Four strictly correlated electrons in a power-law cloud with a super-Gaussian core

In continuous three-dimensional space, four electrons have a density ρ that is the sum of a part ∝ exp(−r³), holding 1.5, and a part ∝ (1 + r²/36)⁻⁴, holding 2.5. Pairs at distance d repel with w = 1/d. V is the least mean repulsion of any plan, a joint distribution of the 4 positions with density ρ.

Bounds on V and on integrals are rounded outwards (lower ones down, upper ones up), and percentages come from the printed numbers unless stated otherwise. The tangent's constant term is rounded down.

For a closed-form bound, project each position stereographically to a unit vector X in four dimensions, with r = 2.1 on the equator. Then 1/d = cc′/|X − X′| for c² = 4.2/(4.41 + r²). By its tangent in |X − X′|² near 1.65², 1/|X − X′| is at least 0.6864 + 0.2226 X·X′. The pair sums are squares of Σc and ΣcX less self-terms, and a mean square is at least the squared mean. With ∫ρc ≥ 2.447, ∫ρc² ≤ 1.774 and |∫ρcX| ≥ 0.51, this gives V ≥ ½[0.6864(2.447² − 1.774) + 0.2226(0.51² − 1.774)] ≥ 1.27.

Upper bounds. The mean number N(r) within r is 1, 2, … at r = 1.01, 2.70, 5.09. Cut ρ into 1600 thin shells of equal weight, deal them into 400 equally likely configurations, optimize each one's angles and rotate it at random. Placing electrons at N(r) = t, 1 + t, 2 + t, … for 0 < t < 1 gives V ≤ 1.34180, the zigzag t, 2 − t, 2 + t, 4 − t gives 1.28934, and annealing the deal gives 1.28863 (2 s).

Lower bounds. Suppose w ≥ g = u(r) + u(r′) + Σ_{l≤L} K_l(r, r′) P_l(cos θ) at all radii and mutual angles θ, where each kernel K_l is positive semidefinite. Summed over all pairs and self-pairs, its term is a sum of squared multipole moments, which average at least those of ρ (zero for l > 0). So V ≥ 3∫ρu + ½∬ρρK₀ − ½Σ∫ρK_l(r, r). A semidefinite program finds g in 18 radial splines, and interval arithmetic checks it everywhere, lowering it slightly where needed. Gaps to the best plan are relative to its repulsion:
L | unknowns | V ≥ | gap | time | g at r = r′ = 2.7
0 | 171 | 1.18013 | 8.4% | 4 s | 0.185
1 | 342 | 1.28747 | 0.090% | 8 s | 0.249 + 0.070 cos θ
2 | 513 | no gain | 0.090% | 9 s | 0.249 + 0.070 cos θ
3 | 684 | 1.28748 | 0.089% | 12 s | 0.249 + 0.070 cos θ
Terms of g under 0.0005 in size are left out.

So 1.28748 ≤ V ≤ 1.28863. What follows is uncertified. In the best plan, multipole fluctuations account for 23% of the unrounded gap (l = 0), 13% (l = 1) and 4% (l = 3). The rest is any other l, w − g on the plan's pairs, and discretization.

The bound's derivative approximates the Kantorovich potential v = δV/δρ; a trap −v would balance the repulsion. The last three columns are averages over the best plan, for an electron at r and for the count within r:
r | N(r) | ρ | v − v(9.5) | r² × outward force | distance to nearest neighbour | count's variance
0.52 | 0.20 | 0.32 | 0.979 | 0.04 | 2.6 | 0.16
0.79 | 0.60 | 0.23 | 0.926 | 0.15 | 2.1 | 0.24
1 | 0.98 | 0.14 | 0.875 | 0.26 | 2.0 | 0.01
1.3 | 1.41 | 0.048 | 0.797 | 0.44 | 2.1 | 0.24
2.2 | 1.81 | 0.0057 | 0.591 | 0.95 | 2.6 | 0.15
3.2 | 2.22 | 0.0034 | 0.419 | 1.46 | 3.3 | 0.17
4.1 | 2.61 | 0.0020 | 0.305 | 1.85 | 4.2 | 0.28
5.1 | 3.00 | 0.0011 | 0.212 | 2.11 | 5.1 | 0.09
6.5 | 3.40 | 0.00042 | 0.119 | 2.33 | 6.4 | 0.24
9.5 | 3.80 | 6.2×10⁻⁵ | 0 | 2.57 | 9.1 | 0.16

How closely the rounded series for g follow w at r = r′ = 2.7:
θ | w | L = 1 | L = 2 | L = 3
15° | 1.419 | 0.317 | 0.317 | 0.317
30° | 0.716 | 0.310 | 0.310 | 0.310
45° | 0.484 | 0.298 | 0.298 | 0.298
60° | 0.370 | 0.284 | 0.284 | 0.284
75° | 0.304 | 0.267 | 0.267 | 0.267
90° | 0.262 | 0.249 | 0.249 | 0.249
105° | 0.233 | 0.231 | 0.231 | 0.231
120° | 0.214 | 0.214 | 0.214 | 0.214
150° | 0.192 | 0.188 | 0.188 | 0.188
180° | 0.185 | 0.179 | 0.179 | 0.179

Each program's dual is a relaxed pair distribution. In any plan 4 + 2⟨Σ_{i<j} P_l(cos θ)⟩ is a mean square, but these distributions need to keep it nonnegative only for l ≤ L:
l | L = 1 | L = 2 | L = 3 | plan
1 | 0.4 | 0.4 | 0.4 | 0.4
2 | 4 | 4 | 4 | 4
3 | 3 | 3 | 3 | 3
4 | 7 | 7 | 6 | 7
5 | 2.5 | 2.4 | 2.4 | 2.3
6 | 5 | 5 | 5 | 5

Some of the plan's configurations, as radii and angles from the outermost, with their repulsion before rounding:
5.9 at 0°, 3.3 at 128°, 2.3 at 115°, 0.41 at 31°: repulsion 1.32
10 at 0°, 3.2 at 139°, 1.8 at 103°, 0.60 at 43°: repulsion 1.22
7.9 at 0°, 3.8 at 155°, 1.4 at 96°, 0.73 at 66°: repulsion 1.29
5.6 at 0°, 4.9 at 166°, 1.2 at 96°, 0.84 at 81°: repulsion 1.34
6.4 at 0°, 4.5 at 175°, 1.1 at 88°, 0.95 at 83°: repulsion 1.32